Si–H stretches of bromo(ethyl)silane with 2 quanta

In bromo(ethyl)silane (SMILES CC[SiH2]Br), with the dihedral Br–Si–C–C near 180°, take 2 Si–H bonds that share their Si atom, namely those of the SiH₂ group, and no other motion. With Δrᵢ a bond's extension and Morse parameters a = 1.48 Å⁻¹, let xᵢ = aᵢΔrᵢ ∈ ℝ, pᵢ = −i∂/∂xᵢ and yᵢ = 1 − exp(−xᵢ). Masses, angles and B3LYP/def2-SVP force constants, rounded, give in cm⁻¹

H = 38(p₁² + p₂²) − 0.87p₁p₂ + 32900(y₁² + y₂²) + 590y₁y₂.

With eigenvalues E₀ ≤ E₁ ≤ … counted by multiplicity, enclose the cluster E₃ to E₅, in which the bonds share 2 quanta. All claims are about this model, not about experiment.

Bounds, including derived ones and the highest Ritz value, are rounded outwards (lower ones down, upper ones up), and the fraction paid for each cross term is rounded up. Percentages come from the printed numbers.

Uncoupled, the Morse levels are 2236.247(v + ½) − 38(v + ½)². In products of those states the cluster's diagonal energies are 6462.6 for |20⟩, |02⟩; 6539.3 for |11⟩. Moving one quantum gives elements such as ⟨20|H|11⟩ = −3.6; for harmonic bonds 1 and 2 with a single quantum it would be −0.435·29.42 + 295/29.42 = −2.8, where 29.42 is √(32900/38). The eigenvalues of this block are the usual local-mode estimate, and are not bounds.

To count levels, pay for each cross term out of its two squares (2|ab| ≤ a² + b²). That leaves 0.988 of the pᵢ² terms and 0.991 of the yᵢ² terms, so H is at least a sum of Morse oscillators with levels 2212.764(v + ½) − 37.544(v + ½)². It gives E₃ ≥ 6394.2, which is 67.6 too low. But it has just 6 states with at most 2 quanta, and the lowest of the others, |03⟩, proves E₆ ≥ 8381.7.

That is 1842 above the highest Ritz value in those 6 products, 6539.74, so Temple's inequality, with that Ritz vector's variance, gives E₅ ≥ 6538.68. For the other levels it would divide by spacings inside the cluster. Lehmann's method needs only the outer gap: if (H − λ)(H − 8381.7) is negative on a j-dimensional space, then E_(6−j) > λ. The table gives the distance between Lehmann's and Ritz's bounds before rounding (but with their floating-point margins), for three levels and for the widest in the cluster, which is also given relative to the cluster's spread of 77.5.

quanta in the basis | functions | E₀ | E₃ | E₅ | widest | widest/spread | time
≤ 2 | 6 | 0.0056 | 0.76 | 1.0 | 1.0 | 1.3% | 20 ms
≤ 4 | 15 | 2.5×10⁻⁵ | 0.083 | 0.10 | 0.10 | 0.13% | 20 ms
≤ 6 | 28 | 2.4×10⁻⁷ | 0.00088 | 0.00082 | 0.00088 | 0.0011% | 20 ms
≤ 8 | 45 | 2.7×10⁻⁸ | 1.3×10⁻⁵ | 1.1×10⁻⁵ | 1.3×10⁻⁵ | 1.7×10⁻⁵% | 30 ms

The best enclosures are 2217.30183 ≤ E₀ ≤ 2217.30184 and the following. The last column is the Ritz state's weight on products with all quanta in one bond, uncertified.

level | enclosure | block's eigenvalue | which is | weight
E₃ | [6461.81602, 6461.81604] | 6462.163 | too high | 1.00
E₄ | [6462.33677, 6462.33679] | 6462.682 | too high | 1.00
E₅ | [6539.27474, 6539.27476] | 6539.614 | too high | 0.004

The same calculation encloses the lower clusters. The lowest 2 levels of a cluster span [5.2686, 5.2687] with 1 quantum and [0.52073, 0.52077] with 2. So for these Si–H bonds the span provably shrinks from 1 to 2 quanta.

Gaps and ratios use the printed bounds unless stated. Intermediate decimals and uncertified values are each rounded from full precision.